Is Seidl's plan optimal for three electrons with a softened Coulomb repulsion?

On a continuous line, the unit cells from x = 0 to 13 have constant densities ρ = A 0.05, B 0.05, C 0.05, D 0.1, E 0.1, F 0.1, G 0.15, H 0.2, J 0.25, K 0.35, L 0.4, M 0.55, P 0.65. Pairs at distance d repel with w = 1/√(d² + 6.25). V is the least mean repulsion of any plan, a joint distribution of the 3 positions with density ρ.

Bounds on V are rounded outwards (lower ones down, upper ones up), and percentages come from the printed numbers. Numbers after “at least” are rounded down, and those after “within” up, as is the constant κ.

With ∫xρ = 28.15 and ∫x²ρ = 292.600, the mean d² of a pair is at most (292.600 − 792.423/3) ≈ 28.46, which would need a fixed centre of mass. As w is falling and convex in d², V ≥ 0.509.

The running totals of ρ are 0.05, 0.1, 0.15, 0.25, 0.35, 0.45, 0.6, 0.8, 1.05, 1.4, 1.8, 2.35, 3. Seidl's plan puts particles where they reach t, t + 1 and t + 2, for t uniform in (0, 1), moving linearly through
t | positions | repulsion, at the unrounded positions
0 | 0, 8.8, 11.36 | 0.475
0.05 | 1, 9, 11.45 | 0.498
0.1 | 2, 9.14, 11.55 | 0.522
0.15 | 3, 9.29, 11.64 | 0.550
0.25 | 4, 9.57, 11.82 | 0.583
0.35 | 5, 9.86, 12 | 0.621
0.4 | 5.5, 10, 12.08 | 0.644
0.45 | 6, 10.13, 12.15 | 0.668
0.6 | 7, 10.5, 12.38 | 0.720
0.8 | 8, 11, 12.69 | 0.775
1 | 8.8, 11.36, 13 | 0.819
Integrating over t gives V ≤ 0.6706232. The plan would be optimal if w were convex in d, but w is concave below d ≈ 1.77. The tangent at d = 3.19 stays under w down to 0, and using it on that stretch makes w convex and gives V ≥ 0.6616804. The two differ because neighbours come within 1.64.

A plan on cell centres becomes a continuous one, with the same distances, when all particles slide together across their cells. This one gives V ≤ 0.6790:
probability | cells | d | repulsion, rounded
0.05 | AJM | 8, 11, 3 | 0.1193 + 0.0886 + 0.2561 = 0.4640
0.05 | BKM | 8, 10, 2 | 0.1193 + 0.0970 + 0.3123 = 0.5286
0.05 | CKM | 7, 9, 2 | 0.1345 + 0.1071 + 0.3123 = 0.5539
0.1 | DKM | 6, 8, 2 | 0.1538 + 0.1193 + 0.3123 = 0.5854
0.1 | EKM | 5, 7, 2 | 0.1789 + 0.1345 + 0.3123 = 0.6257
0.05 | FKP | 4, 7, 3 | 0.2120 + 0.1345 + 0.2561 = 0.6026
0.05 | FLP | 5, 7, 2 | 0.1789 + 0.1345 + 0.3123 = 0.6257
0.15 | GLP | 4, 6, 2 | 0.2120 + 0.1538 + 0.3123 = 0.6781
0.2 | HLP | 3, 5, 2 | 0.2561 + 0.1789 + 0.3123 = 0.7473
0.2 | JMP | 3, 4, 1 | 0.2561 + 0.2120 + 0.3714 = 0.8395

For a lower bound, take any plan and round each coordinate up or down at random, independently and without bias, to a mesh of spacing h. That adds a variance of h²/6 on average, so if w″ ≤ κ the repulsion rises by at most κh²/6 for each pair, or κh²/2 in all. Here w″ peaks at d² = 9.375, and κ = 0.013 suffices. Whatever the plan, each cell's weight goes equally to its ends, giving node occupations m. So for any potential u on the nodes, the rounded plan costs at least the mesh bound, Σmu + min(repulsion − Σu), minimized over all their configurations. For h = 1, with an optimal u rounded:
x = 0, 1, 2, 3, 4, 5, 6, 7, 8, 9, 10, 11, 12, 13: m = 0.025, 0.05, 0.05, 0.075, 0.1, 0.1, 0.125, 0.175, 0.225, 0.3, 0.375, 0.475, 0.6, 0.325; u = 0, 0.0193, 0.0429, 0.0723, 0.1096, 0.1498, 0.2022, 0.2714, 0.3405, 0.4299, 0.4611, 0.4761, 0.4143, 0.3303
Rounded down, Σmu is 1.06781 and the minimum is −0.39961, with particles at 7, 11 and 13.

Finer meshes, with upper bounds from sliding plans across cells of side h (the best of which stands for V in gap/V), give
h | nodes | mesh bound | κh²/2, rounded up | V ≥ | V ≤ | gap/V | time
1 | 14 | 0.6682 | 0.0065 | 0.6617 | 0.6790 | 2.6% | 0.03 s
1/2 | 27 | 0.6696 | 0.0017 | 0.6679 | 0.6726 | 0.70% | 0.02 s
1/4 | 53 | 0.67032 | 0.00041 | 0.66991 | 0.67082 | 0.14% | 0.05 s
1/8 | 105 | 0.670368 | 0.000102 | 0.670266 | 0.670554 | 0.043% | 0.2 s
1/16 | 209 | 0.670410 | 0.000026 | 0.670384 | 0.670452 | 0.010% | 1 s
1/32 | 417 | 0.6704197 | 0.0000064 | 0.6704133 | 0.6704278 | 0.0022% | 8 s

In the finest mesh plan, particles can coincide, and the centre of mass has variance 1.4, against 1.4 in Seidl's. A particle's mean distance to its nearest neighbour, by its cell, is (uncertified)
cell | A | B | C | D | E | F | G | H | J | K | L | M | P
Seidl's plan | 8.40 | 7.57 | 6.71 | 5.93 | 5.21 | 4.50 | 3.81 | 3.25 | 2.73 | 2.27 | 1.88 | 2.09 | 1.83
mesh plan | 8.40 | 7.57 | 6.71 | 5.93 | 5.21 | 4.50 | 3.81 | 3.34 | 2.67 | 2.35 | 1.95 | 1.85 | 1.94

The best of these bounds are 0.6704133 ≤ V ≤ 0.6704278, so Seidl's plan is too high by at least 0.029%. Changing the range in w = 1/√(d² + s), and taking the better of the mesh h = 1/16 and the bounds from Seidl's plan:
s | V ≥ | V ≤ | Seidl's plan | which is
1 | 0.8565 | 0.8566 | 0.8566 | optimal, as the tangent at d = 1.28 leaves w unchanged at all its distances
2.25 | 0.79361 | 0.79372 | 0.79372 | within 0.014%, but not proved optimal
16 | 0.52805 | 0.52808 | 0.52948 | too high by at least 0.26%
56.25 | 0.34196 | 0.34198 | 0.34442 | too high by at least 0.71%